Quantum free energy of a sextic oscillator at T = 1/4

With ħ and Boltzmann's constant 1, H = p²/2 + V on the whole line, and V = (1/2)x⁶ + (1/2)x². Bound F = −T ln Z, where Z = tr e^(−H/T).

Bounds are rounded outwards (lower ones down, upper ones up), and the gaps between them come from the printed numbers, unless stated otherwise.

Take a Gaussian state centred at 0 with variances 1/4 in x and 1 in p. By Wick, ⟨x⁶⟩ = 15/64 and ⟨x²⟩ = 1/4, so ⟨H⟩ = 1/2 + 15/128 + 1/8 = 95/128. The variances' product is (n + ½)² = 1/4, and that Bose occupation n gives the entropy S = (n + 1)ln(n + 1) − n ln n = 0. Any state has ⟨H⟩ − TS ≥ F (Gibbs–Bogoliubov), so F ≤ 0.7422.

Oscillator states |n⟩ of frequency 2 have ⟨H⟩ = (5/32)n³ + (15/64)n² + (25/16)n + 95/128, whose lowest values are 0.742, 2.695, 6.055, 11.758, 20.742. By Peierls's inequality their Boltzmann factors sum to at most Z, so all those with n ≤ 39 together give F ≤ 0.7421.

From below, V = (37/50)x² − 8/125 + P with P = ((1/2)x² + 2/5)(x² − 2/5)² ≥ 0. Dropping P lowers every level, and leaves a harmonic well with floor −8/125 and ω² = 37/25. The floor plus T ln(2 sinh(ω/2T)), about −0.0640 + 0.6063, gives F ≥ 0.5423.

Golden–Thompson, tr e^(A+B) ≤ tr e^A e^B, puts F above its classical value: Z ≤ √(T/2π) ∫e^(−V/T). The first factor is 0.19947, and interval arithmetic puts the integral at most 1.1079, so F ≥ 0.3774. Keeping ω²x²/2 with the kinetic energy, for ω = 3/2, Mehler's kernel gives Z ≤ √(ω/(2π sinh(ω/T))) ∫exp((κx² − V)/T) with κ = ω²/2 − Tω tanh(ω/2T) ≈ 0.7519. The first factor is 0.03440, and with κ unrounded the integral is at most 2.210, so F ≥ 0.6441.

Jensen's inequality for paths about their centroid (Feynman–Hibbs) smears V with variance 1/(12T) = 1/3 into (1/2)x⁶ + (5/2)x⁴ + 3x² + 4/9. The same formula then bounds Z from below, with an integral of at least 0.08280, so F ≤ 1.0259. Binding paths to their centroid with frequency ω = 2 (Feynman–Kleinert) cuts the variance to v = (T/ω²)(u coth u − 1) ≈ 0.18767, where u = ω/2T, and adds T ln(sinh u/u) − ω²v/2 ≈ 0.1047. The potential is then about 0.5x⁶ + 1.408x⁴ + 1.292x² + 0.2481. Unrounded, it gives an integral of at least 0.2597, so F ≤ 0.7401.

Another split, picked for its gap in a larger basis, is V = (91/32)x² − 125/64 + P with P = ((1/2)x² + 5/4)(x² − 5/4)². Now keep P, and let Π project on the harmonic well's lowest states. The levels of ΠHΠ bound F from above. Replacing P by the smaller PΠ(ΠPΠ)⁻¹ΠP (Bazley–Fox) bounds it from below, and changes only finitely many harmonic levels, so the rest sum exactly. Gaps are relative to the estimated mean energy above V's minimum, Δ ≈ 0.719.
states | F ≥ | F ≤ | gap/Δ | time
2 | 0.708 | 0.770 | 8.6% | <0.01 s
4 | 0.709 | 0.735 | 3.6% | <0.01 s
6 | 0.7169 | 0.7190 | 0.29% | <0.01 s
8 | 0.7174 | 0.7188 | 0.19% | <0.01 s
12 | 0.717605 | 0.717661 | 0.0078% | <0.01 s
16 | 0.717620 | 0.717632 | 0.0017% | <0.01 s
24 | 0.7176247 | 0.7176250 | 4.2×10⁻⁵% | <0.01 s
With 12 states the first levels lie in [0.7177, 0.7179], [2.5164, 2.5169], [4.982, 4.987], [7.989, 7.999], [11.42, 11.54]. With the first split, 12 states would leave an unrounded gap of 0.35% of Δ.

These are the bounds on F over a range of temperatures, with each simple method's parameters chosen anew.
T | harmonic: F ≥ | classical: F ≥ | Mehler: F ≥ | 24 states | Gaussian: F ≤ | Peierls: F ≤ | Hibbs: F ≤ | Kleinert: F ≤
1 | 0.226 | 0.367 | 0.493 | [0.552, 0.553] | 0.610 | 0.601 | 0.571 | 0.563
1/2 | 0.499 | 0.460 | 0.641 | [0.704, 0.705] | 0.734 | 0.733 | 0.764 | 0.722
1/4 | 0.542 | 0.377 | 0.644 | [0.717, 0.718] | 0.743 | 0.743 | 1.026 | 0.741
1/8 | 0.544 | 0.266 | 0.620 | [0.717, 0.718] | 0.743 | 0.743 | 3.007 | 0.742
1/16 | 0.544 | 0.174 | 0.602 | [0.717, 0.718] | 0.743 | 0.743 | 18.756 | 0.743